Temple's inequality for a sech-type well in four-dimensional hyperbolic space

(a) A particle in four-dimensional hyperbolic space of curvature −1 has H = −∇² + V with V = −16 sech²r − 4 sech⁶r (ħ²/2m = 1), where r is the distance from a fixed point. E₀ is its lowest energy. Enclose E₀ from the mean and variance of H in simple states, with a proved bound on the next level.
(b) As in (a), with V = −16 sech²r − 8 sech⁶r.
(c) As in (a), with V = −16 sech²r − 20 sech⁶r.

Bounds are rounded outwards (lower ones down, upper ones up), and energy variances are rounded up. Gaps and percentages come from the rounded numbers as printed.

(a) The ground state has no node, so work among radial states. Here ∇²ψ = ψ″ + 3ψ′ coth r, with weight sinh³r. Put y = sech²r ∈ (0, 1], so that y′ = −2y tanh r, tanh²r = 1 − y and V = −16y − 4y³.

Let E₁ be the bottom of the rest of the spectrum in this sector. The Pöschl–Teller potential V₀ = −20y has levels eₙ = 9/4 − (5/2 − 2n)² for n < 5/4, and a continuum from 9/4. Since
  V − V₀ = 4y − 4y³ = y(1 − y)(4 + 4y) ≥ 0
min–max gives E₁ ≥ 2.

If E₁ ≥ ρ, then (H − E₀)(H − ρ) ≥ 0, so a state of mean energy η < ρ and variance σ² gives Temple's bounds η − σ²/(ρ − η) ≤ E₀ ≤ η. Take ρ = 2.

For ψ = φ = sech⁴r, (H + 4)ψ = (4y − 4y³)φ. Averaging over the normalized φ², ⟨yⁿ⁺¹⟩/⟨yⁿ⟩ = (2n + 5)/(2n + 9), so ⟨y⟩ = 5/9, ⟨y²⟩ = 35/99, ⟨y³⟩ = 35/143, ⟨y⁴⟩ = 7/39 and ⟨y⁶⟩ = 35/323. Then
  (ψ, (H + 4)ψ) = ⟨4y − 4y³⟩ = 20/9 − 140/143 = 1600/1287
  ‖(H + 4)ψ‖² = ⟨16y² − 32y⁴ + 16y⁶⟩ = 560/99 − 224/39 + 560/323 = 684544/415701
so η = −4 + 1600/1287 = −3548/1287 and σ² = 684544/415701 − (1600/1287)² < 0.102. Thus E₀ ≥ −3548/1287 − 0.102/(2 + 3548/1287) > −2.7783.

So −2.7783 ≤ E₀ ≤ −2.7567, a gap of 0.43% of the binding energy (5.01 below the continuum at 9/4). Numerically (uncertified) E₀ ≈ −2.76388. On the same scale the lower bound misses it by 0.29%, and the upper by 0.14%. By Eckart's inequality this state has a squared overlap of at least (ρ − η)/(ρ − E₀) ≥ (6122/1287)/(2 + 2.7783) ≥ 0.9955 with the true one.

(b) Put y = sech²r ∈ (0, 1], so that y′ = −2y tanh r, tanh²r = 1 − y and V = −16y − 8y³.

The Pöschl–Teller potential V₀ = −99y/4 has levels eₙ = 9/4 − (3 − 2n)² for n < 3/2, and a continuum from 9/4. Since
  V − V₀ = 35y/4 − 8y³ = y(1 − y)(8 + 8y) + 3y/4 ≥ 0
min–max gives E₁ ≥ 5/4.

Take ρ = 5/4.

For ψ = φ = (sech r)^(9/2), (H + 27/4)ψ = (35y/4 − 8y³)φ. Averaging over the normalized φ², ⟨yⁿ⁺¹⟩/⟨yⁿ⟩ = (n + 3)/(n + 5), so ⟨y⟩ = 3/5, ⟨y²⟩ = 2/5, ⟨y³⟩ = 2/7, ⟨y⁴⟩ = 3/14 and ⟨y⁶⟩ = 2/15. Then
  (ψ, (H + 27/4)ψ) = ⟨35y/4 − 8y³⟩ = 21/4 − 16/7 = 83/28
  ‖(H + 27/4)ψ‖² = ⟨1225y²/16 − 140y⁴ + 64y⁶⟩ = 245/8 − 30 + 128/15 = 1099/120
so η = −27/4 + 83/28 = −53/14 and σ² = 1099/120 − (83/28)² < 0.372. Thus E₀ ≥ −53/14 − 0.372/(5/4 + 53/14) > −3.8596.

For ψ = (1 + 2y)φ with φ = (sech r)^(7/2), (H + 4)ψ = (9/4 − 79y/4 + 79y²/2 − 8y³ − 16y⁴)φ. Averaging over the normalized φ², ⟨yⁿ⁺¹⟩/⟨yⁿ⟩ = (n + 2)/(n + 4), so ⟨y⟩ = 1/2, ⟨y²⟩ = 3/10, ⟨y³⟩ = 1/5, ⟨y⁴⟩ = 1/7, ⟨y⁵⟩ = 3/28, ⟨y⁶⟩ = 1/12, ⟨y⁷⟩ = 1/15 and ⟨y⁸⟩ = 3/55. Then
  ‖ψ‖² = ⟨1 + 4y + 4y²⟩ = 1 + 2 + 6/5 = 21/5
  (ψ, (H + 4)ψ) = ⟨9/4 − 61y/4 + 71y³ − 32y⁴ − 32y⁵⟩ = 9/4 − 61/8 + 71/5 − 32/7 − 24/7 = 33/40
  ‖(H + 4)ψ‖² = ⟨81/16 − 711y/8 + 9085y²/16 − 6385y³/4 + 7217y⁴/4 − 1200y⁶ + 256y⁷ + 256y⁸⟩ = 81/16 − 711/16 + 5451/32 − 1277/4 + 1031/4 − 100 + 256/15 + 768/55 = 527/1056
so η = −4 + (33/40)/(21/5) = −213/56 and σ² = (527/1056)/(21/5) − (11/56)² < 0.0803. Thus E₀ ≥ −213/56 − 0.0803/(5/4 + 213/56) > −3.8195.

So −3.8195 ≤ E₀ ≤ −3.8035, a gap of 0.26% of the binding energy (6.06 below the continuum at 9/4). Numerically (uncertified) E₀ ≈ −3.80783. On the same scale the lower bounds −3.8596 and −3.8195 miss it by 0.85% and 0.19%, and the upper bounds −3.7857 and −3.8035 by 0.37% and 0.071%. By Eckart's inequality the last state has a squared overlap of at least (ρ − η)/(ρ − E₀) ≥ (283/56)/(5/4 + 3.8195) ≥ 0.9968 with the true one.

(c) Put y = sech²r ∈ (0, 1], so that y′ = −2y tanh r, tanh²r = 1 − y and V = −16y − 20y³.

The Pöschl–Teller potential V₀ = −143y/4 has levels eₙ = 9/4 − (4 − 2n)² for n < 2, and a continuum from 9/4. Since
  V − V₀ + 1/4 = 1/4 + 79y/4 − 20y³ = (1 − y)(1/4 + 20y + 20y²) ≥ 0
min–max gives E₁ ≥ −7/4 − 1/4 = −2.

Take ρ = −2.

For ψ = (1 + y)φ with φ = (sech r)^(11/2), (H + 8)ψ = (−23/4 − 6y + 191y²/4 − 20y³ − 20y⁴)φ. Averaging over the normalized φ², ⟨yⁿ⁺¹⟩/⟨yⁿ⟩ = (n + 4)/(n + 6), so ⟨y⟩ = 2/3, ⟨y²⟩ = 10/21, ⟨y³⟩ = 5/14, ⟨y⁴⟩ = 5/18, ⟨y⁵⟩ = 2/9, ⟨y⁶⟩ = 2/11, ⟨y⁷⟩ = 5/33 and ⟨y⁸⟩ = 5/39. Then
  ‖ψ‖² = ⟨1 + 2y + y²⟩ = 1 + 4/3 + 10/21 = 59/21
  (ψ, (H + 8)ψ) = ⟨−23/4 − 47y/4 + 167y²/4 + 111y³/4 − 40y⁴ − 20y⁵⟩ = −23/4 − 47/6 + 835/42 + 555/56 − 100/9 − 40/9 = 47/72
  ‖(H + 8)ψ‖² = ⟨529/16 + 69y − 4105y²/8 − 343y³ + 44001y⁴/16 − 1670y⁵ − 1510y⁶ + 800y⁷ + 400y⁸⟩ = 529/16 + 46 − 20525/84 − 245/2 + 24445/32 − 3340/9 − 3020/11 + 4000/33 + 2000/39 = 77605/26208
so η = −8 + (47/72)/(59/21) = −10999/1416 and σ² = (77605/26208)/(59/21) − (329/1416)² < 1. Thus E₀ ≥ −10999/1416 − 1/(−2 + 10999/1416) > −7.942.

So −7.942 ≤ E₀ ≤ −7.767, a gap of 1.7% of the binding energy (10.1 below the continuum at 9/4). Numerically (uncertified) E₀ ≈ −7.8258. On the same scale the lower bound misses it by 1.2%, and the upper by 0.58%. By Eckart's inequality this state has a squared overlap of at least (ρ − η)/(ρ − E₀) ≥ (8167/1416)/(−2 + 7.942) ≥ 0.97 with the true one.